The first gap of a non-separable three-dimensional optical lattice, without searching the zone

An atom in the infinite continuum has H = −(∂x² + 2∂y² + 0.75∂z²) + V, of period 2π in each coordinate, with

V = −1.5 C₁ − 1.5 C₂ − C₃ − 0.5 C₄ + 0.2 C₅ − 0.5 C₆ + 0.4 C₇ − 0.4 C₈
C₁ = cos x
C₂ = cos y
C₃ = cos z
C₄ = cos x cos y
C₅ = cos x cos z
C₆ = cos y cos z
C₇ = cos x cos 2y
C₈ = cos 2y cos z

All quantities are dimensionless, and Eₙ(k) is the nth Bloch level. Bound Δ = min E₂(k) − max E₁(k).

Bounds are rounded outwards (lower ones down, upper ones up). Percentages and bounds on Δ come from the printed numbers.

First compare with separable potentials. For factors in [−1, 1], a product falls short of 1 by at most the sum of their shortfalls, and is at most the mean of their squares. Both bounds are exact at the origin:

−1 + cos x + cos y ≤ C₄ ≤ 1/2 + (1/4) cos 2x + (1/4) cos 2y
−1 + cos x + cos z ≤ C₅ ≤ 1/2 + (1/4) cos 2x + (1/4) cos 2z
−1 + cos y + cos z ≤ C₆ ≤ 1/2 + (1/4) cos 2y + (1/4) cos 2z
−1 + cos x + cos 2y ≤ C₇ ≤ 1/2 + (1/4) cos 2x + (1/4) cos 4y
−1 + cos 2y + cos z ≤ C₈ ≤ 1/2 + (1/4) cos 4y + (1/4) cos 2z
V ≥ V₋ = −1.3 − 0.9 cos x − 0.125 cos 2x − 1.5 cos y + 0.15 cos 2y − 0.1 cos 4y − 0.8 cos z − 0.225 cos 2z
V ≤ V₊ = 1.7 − 2 cos x + 0.15 cos 2x − 2.5 cos y − 0.4 cos 2y + 0.1 cos 4y − 1.9 cos z + 0.05 cos 2z

Their bands are sums of one-dimensional bands, whose edges are periodic or antiperiodic levels. Leaving out the constants:

axis | V₋: band 1 starts above | V₋: band 2 starts above | V₊: band 1 ends below
x | −0.341 | 0.603 | −1.018
y | −0.451 | 1.051 | −1.142
z | −0.367 | 0.506 | −1.086

So E₁ ≤ 1.7 − 1.018 − 1.142 − 1.086 = −1.546 and, exciting along z, E₂ ≥ −1.3 − 0.341 − 0.451 + 0.506 = −1.586. These bounds overlap, so they don't decide whether there is a gap.

Next put walls at x, y, z = ±π. Every Bloch state is allowed by free (Neumann) walls, and every state within hard (Dirichlet) walls obeys any Bloch condition. So at all k, E₂ is at least the second free level N₂, and E₁ at most the first hard level D₁. The box's states separate by parity. Term by term V ≥ −(1.5×1 + 1.5×1 + 1×1 + 0.5×1 + 0.2×1 + 0.5×1 + 0.4×1 + 0.4×1) = −6, and subdividing the cell proves V ≥ v = −4.81.

The factor cosⁿ(x/2) vanishes on the walls, and has ⟨−∂x²⟩ = n²/(8n − 4) and ⟨cos hx⟩ = n!²/[(n − h)!(n + h)!]. The product with n = 3, 2 and 3 has kinetic energy 9/20 + 2/3 + 27/80, and ⟨C₁⟩ = 3/4, ⟨C₂⟩ = 2/3, ⟨C₃⟩ = 3/4, ⟨C₄⟩ = 1/2, ⟨C₅⟩ = 9/16, ⟨C₆⟩ = 1/2, ⟨C₇⟩ = 1/8 and ⟨C₈⟩ = 1/8. So D₁ ≤ −1.808, which with the bound from V₋ gives Δ ≥ 0.222.

N₂ is the least of the second all-even free level and the other parities' lowest ones.

In large bases of sines and cosines, Ritz's method and a Schur complement, with V ≥ −4.81 on the omitted functions, give:

walls | first function | its energy | lowest level | second level
free | 1 | 0 | [−1.943, −1.942] | [−0.208, −0.207]
free | sin(z/2) | 0.6875 | [−0.87971, −0.87970] | –
free | sin(y/2) | 1.25 | [0.134, 0.135] | –
free | sin(x/2) | 1 | [−0.546, −0.545] | –
free | sin(y/2) sin(z/2) | 1.8125 | [0.803, 0.804] | –
free | sin(x/2) sin(z/2) | 1.7375 | [0.594, 0.595] | –
free | sin(x/2) sin(y/2) | 2.125 | [1.382, 1.383] | –
free | sin(x/2) sin(y/2) sin(z/2) | 2.7375 | [2.148, 2.149] | –
hard | cos(x/2) cos(y/2) cos(z/2) | −1.2625 | [−1.87384, −1.87383] | –

So N₂ ≥ −0.87971, from the sin(z/2) level, D₁ ≤ −1.87383, and Δ ≥ 0.99412. Conversely, E₂ ≤ −0.87970 at k = (0, 0, 1/2) and E₁ ≥ −1.87384 at (1/2, 1/2, 1/2), so Δ ≤ 0.99414. Reflected in the walls, a box's states are Bloch states, and here the walls lose nothing within the precision. Smaller bases, with at least one function for each level, fall short of that upper bound on Δ as follows.

kinetic energy up to | free functions | N₂ ≥ | D₁ ≤ | Δ ≥ | relative shortfall | time
1 | 11 | −3.97 | −1.26 | −2.71 | 373% | 72 ms
2.5 | 28 | −2.67 | −1.41 | −1.26 | 227% | 0.2 s
5 | 65 | −0.97 | −1.80 | 0.83 | 17% | 0.1 s
10 | 159 | −0.8829 | −1.8684 | 0.9855 | 0.87% | 0.1 s
20 | 398 | −0.87973 | −1.87379 | 0.99406 | 0.0080% | 0.4 s

Moving one pair of walls to 0 and 2π gives N₂ ≥ −1.932 and D₁ ≤ −0.476 for x; N₂ ≥ −1.892 and D₁ ≤ 0.179 for y; N₂ ≥ −1.935 and D₁ ≤ −0.793 for z. Each of these fails to separate the bands.